Kerr modes with frequency doubling on an infinite stub chain

The a are boson annihilation operators, with no limit on the numbers n = a†a. H is the sum of h over all shifts of the site numbers by multiples of 3. Enclose the ground-state energy per cell, e₀, for
  (a) h = 6a₁†a₁ + 6a₃†a₃ + 2a₁†²a₁² + 3a₂†²a₂² + a₃†²a₃² − (2a₁² + 8a₂² + 3a₃² + 3a₂†²a₁ + 3a₃†²a₁ + 3a₄†²a₃ + h.c.)
  (b) h = a₁†a₁ − 4a₂†a₂ + a₃†a₃ + 3a₁†²a₁² + 2a₂†²a₂² + a₃†²a₃² − (2a₁² + 4a₂² + 2a₃² + 4a₂†²a₁ + 2a₃†²a₁ + 4a₄†²a₃ + h.c.)
  (c) h = −2a₁†a₁ − 2a₂†a₂ − 2a₃†a₃ + 3a₁†²a₁² + 2a₂†²a₂² + 2a₃†²a₃² − (12a₁² + 6a₂² + 12a₃² + 3a₂†²a₁ + 4a₃†²a₁ + 4a₄†²a₃ + h.c.)
  (d) h = −2a₃†a₃ + 2a₁†²a₁² + a₂†²a₂² + 2a₃†²a₃² − (8a₁² + 8a₂² + 2a₃² + a₂†²a₁ + 4a₃†²a₁ + a₄†²a₃ + h.c.)

Bounds are rounded outwards (lower ones down, upper ones up). Percentages come from the rounded numbers as printed.

(a) With |A|² = A†A, put each term that changes the n's into a square:
  (3/2)|2a₁ − a₂²|² = 6a₁†a₁ + (3/2)a₂†²a₂² − (3a₂†²a₁ + h.c.)
  (1/2)|6a₁ − a₃²|² = 18a₁†a₁ + (1/2)a₃†²a₃² − (3a₃†²a₁ + h.c.)
  |3a₃ − a₄²|² = 9a₃†a₃ + a₄†²a₄² − (3a₄†²a₃ + h.c.)
  (2/11)|−11 + a₁²|² = 22 + (2/11)a₁†²a₁² − (2a₁² + h.c.)
  (4/11)|−11 + 2a₂²|² = 44 + (16/11)a₂†²a₂² − (8a₂² + h.c.)
  (1/3)|−9 + a₃²|² = 27 + (1/3)a₃†²a₃² − (3a₃² + h.c.)
Since a†²a² = n(n − 1), what is left, up to shifts, is −93 and a function of each whole number n:
  (9/11)n₁(n₁ − 1) − 18n₁ ≥ −108, at n₁ = 11
  (1/22)n₂(n₂ − 1) ≥ 0, at n₂ = 0
  (1/6)n₃(n₃ − 1) − 3n₃ ≥ −15, at n₃ = 9
The squares are nonnegative, so adding all this gives e₀ ≥ −216.

For an upper bound, take coherent states with α = (3, 2.5, 3.5) in every cell, which replace each a and a† by its α. Then ⟨h⟩ = 6·9 + 6·12.25 + 2·81 + 3·39.0625 + 150.0625 − 4·9 − 16·6.25 − 6·12.25 − 6·18.75 − 6·36.75 − 6·31.5 = −174.75.

Hence −216 ≤ e₀ ≤ −174.75, a gap of 24% of the trial energy's depth below the vacuum (at 0).

(b) Take
  (4/3)|3a₁ − a₂²|² = 12a₁†a₁ + (4/3)a₂†²a₂² − (4a₂†²a₁ + h.c.)
  (1/2)|4a₁ − a₃²|² = 8a₁†a₁ + (1/2)a₃†²a₃² − (2a₃†²a₁ + h.c.)
  (4/3)|3a₃ − a₄²|² = 12a₃†a₃ + (4/3)a₄†²a₄² − (4a₄†²a₃ + h.c.)
  (2/7)|−7 + a₁²|² = 14 + (2/7)a₁†²a₁² − (2a₁² + h.c.)
  (4/9)|−9 + a₂²|² = 36 + (4/9)a₂†²a₂² − (4a₂² + h.c.)
  (1/6)|−12 + a₃²|² = 24 + (1/6)a₃†²a₃² − (2a₃² + h.c.)
What is left, up to shifts, is −74 and
  (29/21)n₁(n₁ − 1) − 19n₁ ≥ −75, at n₁ = 7
  (2/9)n₂(n₂ − 1) − 4n₂ ≥ −20, at n₂ = 9
  (1/3)n₃(n₃ − 1) − 11n₃ ≥ −289/3, at n₃ = 17
So e₀ ≥ −796/3 ≥ −265.3334.

For an upper bound, take coherent states with α = (3, 3, 3.5) in every cell. Then ⟨h⟩ = 9 − 4·9 + 12.25 + 3·81 + 2·81 + 150.0625 − 4·9 − 8·9 − 4·12.25 − 8·27 − 4·36.75 − 8·31.5 = −231.6875.

Hence −265.3334 ≤ e₀ ≤ −231.6875, a gap of 15% of the trial energy's depth below the vacuum (at 0).

(c) Take
  |3a₁ − a₂²|² = 9a₁†a₁ + a₂†²a₂² − (3a₂†²a₁ + h.c.)
  (2/3)|6a₁ − a₃²|² = 24a₁†a₁ + (2/3)a₃†²a₃² − (4a₃†²a₁ + h.c.)
  |4a₃ − a₄²|² = 16a₃†a₃ + a₄†²a₄² − (4a₄†²a₃ + h.c.)
  |−12 + a₁²|² = 144 + a₁†²a₁² − (12a₁² + h.c.)
  (6/7)|−7 + a₂²|² = 42 + (6/7)a₂†²a₂² − (6a₂² + h.c.)
  |−12 + a₃²|² = 144 + a₃†²a₃² − (12a₃² + h.c.)
What is left, up to shifts, is −330 and
  n₁(n₁ − 1) − 35n₁ ≥ −324, at n₁ = 18
  (1/7)n₂(n₂ − 1) − 2n₂ ≥ −8, at n₂ = 7
  (1/3)n₃(n₃ − 1) − 18n₃ ≥ −252, at n₃ = 27
So e₀ ≥ −914.

For an upper bound, take coherent states with α = (3.8, 3, 4.2) in every cell. Then ⟨h⟩ = −2·14.44 − 2·9 − 2·17.64 + 3·208.5136 + 2·81 + 2·311.1696 − 24·14.44 − 12·9 − 24·17.64 − 6·34.2 − 8·67.032 − 8·60.648 = −776.84.

Hence −914 ≤ e₀ ≤ −776.84, a gap of 18% of the trial energy's depth below the vacuum (at 0).

(d) Take
  (1/4)|4a₁ − a₂²|² = 4a₁†a₁ + (1/4)a₂†²a₂² − (a₂†²a₁ + h.c.)
  (4/3)|3a₁ − a₃²|² = 12a₁†a₁ + (4/3)a₃†²a₃² − (4a₃†²a₁ + h.c.)
  (1/4)|4a₃ − a₄²|² = 4a₃†a₃ + (1/4)a₄†²a₄² − (a₄†²a₃ + h.c.)
  (8/9)|−9 + a₁²|² = 72 + (8/9)a₁†²a₁² − (8a₁² + h.c.)
  (8/11)|−11 + a₂²|² = 88 + (8/11)a₂†²a₂² − (8a₂² + h.c.)
  (2/7)|−7 + a₃²|² = 14 + (2/7)a₃†²a₃² − (2a₃² + h.c.)
What is left, up to shifts, is −174 and
  (31/36)n₁(n₁ − 1) − 16n₁ ≥ −165/2, at n₁ = 10
  (1/44)n₂(n₂ − 1) ≥ 0, at n₂ = 0
  (8/21)n₃(n₃ − 1) − 6n₃ ≥ −80/3, at n₃ = 8
So e₀ ≥ −1699/6 ≥ −283.1667.

For an upper bound, take coherent states with α = (3, 3.5, 3) in every cell. Then ⟨h⟩ = −2·9 + 2·81 + 150.0625 + 2·81 − 16·9 − 16·12.25 − 4·9 − 2·36.75 − 8·27 − 2·27 = −263.4375.

Hence −283.1667 ≤ e₀ ≤ −263.4375, a gap of 7.5% of the trial energy's depth below the vacuum (at 0).